Three gravitating masses, 1, 9 and 9

In the 3D continuum (ħ = 1), three particles with masses 1, 9 and 9 have
H = p₁²/2 + p₂²/18 + p₃²/18 − 9/r₁₂ − 9/r₁₃ − 81/r₂₃.
E is the bottom of the spectrum at zero total momentum, with no exchange symmetry imposed.

Final and intermediate bounds are rounded outwards (lower ones down, upper ones up), with their coefficients rounded in the safe direction. Gaps come from the printed bounds.

1. Pairs. If the momentum k is conjugate to a separation r, then ak² − g/r is a hydrogen atom, so at least −g²/(4a). A sum of such terms is at least the sum of their minima. If each particle splits its kinetic energy equally among its pairs, they get a = 5/18, 5/18, 1/18, and E ≥ −(2·81/(5/18) + 6561/(1/18))/4 ≥ −29680.

2. Pairs at zero total momentum. Each of these momenta is conjugate to its pair's separation, and is squared using p₁ + p₂ + p₃ = 0:
k₁₂ = 1.005p₁ + p₂/200, k₁₂² = 1.005p₁² − p₂²/200 + 0.005025p₃²
k₁₃ = 1.005p₁ + p₃/200, k₁₃² = 1.005p₁² + 0.005025p₂² − p₃²/200
k₂₃ = p₂/2 − p₃/2, k₂₃² = −p₁²/4 + p₂²/2 + p₃²/2
The kinetic energy is at least 0.262k₁₂² + 0.262k₁₃² + 0.111k₂₃², term by term:
p₁²: 1.005·0.262 + 1.005·0.262 − (1/4)·0.111 ≤ 1/2
p₂²: −0.005·0.262 + 0.005025·0.262 + (1/2)·0.111 ≤ 1/18
p₃²: 0.005025·0.262 − 0.005·0.262 + (1/2)·0.111 ≤ 1/18
So E ≥ −(2·81/0.262 + 6561/0.111)/4 ≥ −14940.

3. Local energy. The positive ψ = exp(−8.1r₁₂ − 8.1r₁₃ − 729r₂₃/2) cancels every 1/r, and by Barta's inequality E is at least the least value of
Hψ/ψ = −36.45 − 36.45 − 59049/4 − 65.61·cos θ₁ − 328.05·cos θ₂ − 328.05·cos θ₃,
where θᵢ is the triangle's angle at i. With unit vectors eᵢ along the opposite sides, taken round the triangle, Σ wᵢ cos θᵢ = w₁w₂w₃(Σ 1/wᵢ² − |Σ eᵢ/wᵢ|²)/2. Here that vector's length is at least 100/6561 − 20/6561 − 20/6561 ≥ 0, so the cosine terms are largest on a line with particle 1 in the middle, where they give 328.05 + 328.05 − 65.61 = 590.49. So E ≥ −15430.

4. A trial state. Any state's mean energy bounds E from above. Put r₁₂ = x + y, r₁₃ = x + z, r₂₃ = y + z, with volume r₁₂r₁₃r₂₃ dx dy dz. For the weight exp(−αx − βy − γz), let Π = αβγ. In units of 1/Π³, the overlap (the integral of 1) is 2(α + β + γ)(αβ + αγ + βγ) − 4Π, and the integral of 1/r₁₂ is 2α²β² + (α + β + γ)Π. By parts, ψ = e^(−F) has ⟨p²⟩ = ⟨∇²F⟩/2. Take ψ = exp(−r₁₃/2 − 19r₂₃/2).
ψ² has (α, β, γ) = (1, 19, 20), Π = 380 and overlap 2·40·419 − 4·380 = 32000. 1/r₁₂ gives 2·19² + 15200 = 15922, 1/r₁₃ gives 2·20² + 15200 = 16000 and 1/r₂₃ gives 2·380² + 15200 = 304000.
Then p₁² gives (1/2)·16000 = 8000, p₂² gives (19/2)·304000 = 2888000 and p₃² gives (1/2)·16000 + (19/2)·304000 = 2896000. The kinetic energy is (1/2)·8000 + (1/18)·2888000 + (1/18)·2896000 = 976000/3 and the net attraction is 9·15922 + 9·16000 + 81·304000 = 24911298.
Multiplying the exponents by λ gives ⟨H⟩ ≤ 10.167λ² − 778.47λ. At λ ≈ 38.28, E ≤ −778.47²/(4·10.167) ≤ −14900.

Result: −14940 ≤ E ≤ −14900. Relative to the trial state's total binding, 14900, the gaps are 99.2% (equal shares), 0.27% (tuned shares) and 3.6% (local energy). A large basis gives −14920 (uncertified), 20 above the lower bound and 20 below the upper.

Since ⟨k²⟩ ≥ ⟨1/r⟩², step 2 also shows that the true ground state has Σ a(⟨1/r⟩ − g/(2a))² ≤ 14940 − 14900 = 40. Hence
⟨1/r₁₂⟩ lies within √(40/0.262) of 9/(2·0.262), so between 4.8 and 29.6; the trial state has 19.0.
⟨1/r₁₃⟩ lies within √(40/0.262) of 9/(2·0.262), so between 4.8 and 29.6; the trial state has 19.1.
⟨1/r₂₃⟩ lies within √(40/0.111) of 81/(2·0.111), so between 345 and 384; the trial state has 364.